Slowest relaxation of a stirred mixture of 4 species

N particles react by
2A ⇌ A + B, k = 1 forward, 2 back
A + B ⇌ A + C, k = 1 forward, 1 back
A + C ⇌ B + C, k = 1 forward, 2 back
A + D ⇌ B + D, k = 1 forward, 2 back
2B ⇌ B + C, k = 1 forward, 1 back
B + D ⇌ C + D, k = 1 forward, 1 back
at rates k·nn′/N, or k·n(n − 1)/N for like reactants. Bound the master equation's least nonzero decay rate Δ, over all compositions, as N → ∞.

All bounds are rounded outwards (lower ones down, upper ones up). The percentage width comes from the printed bounds.

Write dp/dt = −Hp/N. Detailed balance holds at A:B:C:D = 2:1:1:1, so H is similar to a sum of positive terms hᵢⱼ, one for each pair of particles. It conserves n(D). Two particles: H = [[2,−2,0,0,0], [−2,3,−1,0,0], [0,−1,2,0,−2], [0,0,0,2,−1], [0,0,−1,−2,3]] on AA,AB,AC,BB,BC; H = [[1,−2,0], [−1,3,−1], [0,−1,1]] on AD,BD,CD; and H = 0 on any other pair. So a pair term has norm 5.

Upper bounds. The fractions obey a′ = −a² + 2ab − ac − ad + 2bc + 2bd, b′ = a² − 3ab + 2ac + ad − b² − bc − 3bd + cd, c′ = ab − ac + b² − bc + bd − cd, d′ = 0. Near an equilibrium, linear observables are eigenfunctions up to an error of order 1/√N, so each nonzero eigenvalue x of the linearized dynamics is at least Δ. Among the species present, its matrix is minus the Jacobian. For absent species it is instead minus the rate matrix of one such particle in that background, which counts as lost when a reaction leaves two of them. A search for equilibria with low x gave these examples. By composition A:B:C:D,
0:0:1:0 has [[2,−2,0,0], [−1,3,0,0], [0,0,0,0], [0,0,0,1]], x(x − 1)²(x − 4) = 0, so Δ ≤ 1.
0:0:0:1 has [[1,−2,0,0], [−1,3,−1,0], [0,−1,1,0], [0,0,0,0]], x²(x − 1)(x − 4) = 0, so Δ ≤ 1.
2:1:1:0 has [[3,−6,0,0], [−3,9,−3,0], [0,−3,3,0], [0,0,0,0]]/4, x²(4x − 3)(x − 3) = 0, so Δ ≤ 3/4.
12:6:6:1 has [[19,−38,0,0], [−19,57,−19,0], [0,−19,19,0], [0,0,0,0]]/25, x²(25x − 19)(25x − 76) = 0, so Δ ≤ 19/25.
2:1:1:1 has [[4,−8,0,0], [−4,12,−4,0], [0,−4,4,0], [0,0,0,0]]/5, x²(5x − 4)(5x − 16) = 0, so Δ ≤ 4/5.
2:1:1:2 has [[5,−10,0,0], [−5,15,−5,0], [0,−5,5,0], [0,0,0,0]]/6, x²(6x − 5)(3x − 10) = 0, so Δ ≤ 5/6.

Lower bounds. H² sums products of pair terms that coincide (≥ 0), share one particle (T) or are disjoint (R ≥ 0). If T + tR ≥ κH for n particles and some fixed t, averaging over the n-subsets of N particles gives T + tR(n − 3)/(N − 3) ≥ κH(N − 2)/(n − 2). For large N the left side is at most H², so Δ ≥ κ/(n − 2). For n = 3, κ is the least generalized eigenvalue away from the zero mode. On the classes of connected states on which H acts:
AAA,AAB,AAC,ABB,ABC,ACC,BBB,BBC,BCC: H = [[6,−4,0,0,0,0,0,0,0], [−6,8,−2,−4,0,0,0,0,0], [0,−2,6,0,−4,0,0,0,0], [0,−2,0,8,−2,0,0,0,0], [0,0,−4,−4,8,−2,0,−4,0], [0,0,0,0,−1,4,0,0,−4], [0,0,0,0,0,0,6,−2,0], [0,0,0,0,−1,0,−6,8,−2], [0,0,0,0,0,−2,0,−2,6]], T = [[36,−36,4,16,0,0,0,0,0], [−54,64,−18,−44,12,0,0,0,0], [6,−18,34,20,−36,4,0,16,0], [12,−22,10,46,−22,4,0,4,0], [0,12,−36,−44,60,−14,12,−44,12], [0,0,2,4,−7,12,0,8,−20], [0,0,0,0,1,0,30,−18,4], [0,0,4,2,−11,4,−54,52,−18], [0,0,0,0,3,−10,12,−18,22]], 70κ⁸ − 2337κ⁷ + 31328κ⁶ − 216615κ⁵ + 824302κ⁴ − 1691423κ³ + 1639516κ² − 404121κ − 204720 = 0, κ = −0.2314
AAD,ABD,ACD,BBD,BCD,CCD: H = [[4,−4,0,0,0,0], [−4,7,−2,−4,0,0], [0,−2,4,0,−4,0], [0,−1,0,8,−2,0], [0,0,−2,−4,7,−2], [0,0,0,0,−1,2]], T = [[18,−26,4,16,0,0], [−26,44,−13,−44,12,0], [4,−13,16,20,−26,4], [4,−11,5,46,−21,4], [0,6,−13,−42,40,−10], [0,0,1,4,−5,2]], 48κ⁵ − 840κ⁴ + 4940κ³ − 11412κ² + 8943κ − 925 = 0, κ = 0.1212
ADD,BDD,CDD: H = [[2,−4,0], [−2,6,−2], [0,−2,2]], T = [[6,−16,4], [−8,24,−8], [2,−8,4]], (κ − 1)(κ − 4) = 0, κ = 1
That proves nothing.
For n = 4, t = 1, κ is the least generalized eigenvalue away from the zero mode. On the classes of connected states on which H acts:
the 14 states connected to AAAA: κ = 0.04630
the 10 states connected to AAAD: κ = 0.5217
AADD,ABDD,ACDD,BBDD,BCDD,CCDD: H = [[6,−6,0,0,0,0], [−6,11,−3,−8,0,0], [0,−3,6,0,−6,0], [0,−2,0,14,−3,0], [0,0,−3,−6,11,−4], [0,0,0,0,−2,4]], T + R = [[52,−76,12,48,0,0], [−76,138,−38,−168,36,0], [12,−38,46,56,−76,16], [12,−42,14,176,−62,12], [0,18,−38,−124,124,−44], [0,0,4,12,−22,16]], 297κ⁵ − 11232κ⁴ + 150486κ³ − 874040κ² + 2121432κ − 1620896 = 0, κ = 1.384
ADDD,BDDD,CDDD: H = [[3,−6,0], [−3,9,−3], [0,−3,3]], T + R = [[18,−48,12], [−24,72,−24], [6,−24,12]], (κ − 2)(κ − 8) = 0, κ = 2
So Δ ≥ 0.0231.

Lower bounds on Δ as n grows. Knabe's version uses only the n-particle gap ε and the pair term's norm, and the other columns are κ/(n − 2):
n | largest matrix | gap ε of H ≥ | Knabe (ε − 5)/(n − 2) | t = 0 | t = 1 | t = 100 | seconds
3 | 9 | 1.401 | none | fails (≈ −0.23) | fails (≈ −0.23) | fails (≈ −0.23) | 0.02
4 | 14 | 1.95 | none | fails (≈ −0.057) | 0.0231 | 0.349 | 0.04
5 | 20 | 2.523 | none | 0.0392 | 0.173 | 0.567 | 0.05
7 | 35 | 3.873 | none | 0.142 | 0.364 | 0.724 | 0.07
10 | 65 | 6.22 | 0.1525 | 0.211 | 0.529 | 0.7460 | 0.1
15 | 135 | 10.07 | 0.39 | 0.255 | 0.627 | 0.7479 | 0.4
25 | 350 | 17.61 | 0.548 | 0.282 | 0.683 | 0.7488 | 3

So 0.7488 ≤ Δ ≤ 3/4, a width of 0.16% of the upper bound. A worst state (uncertified) at n = 25, t = 100 has mean composition 49:24:27:≈0%, against 50:25:25:0% for the best equilibrium above.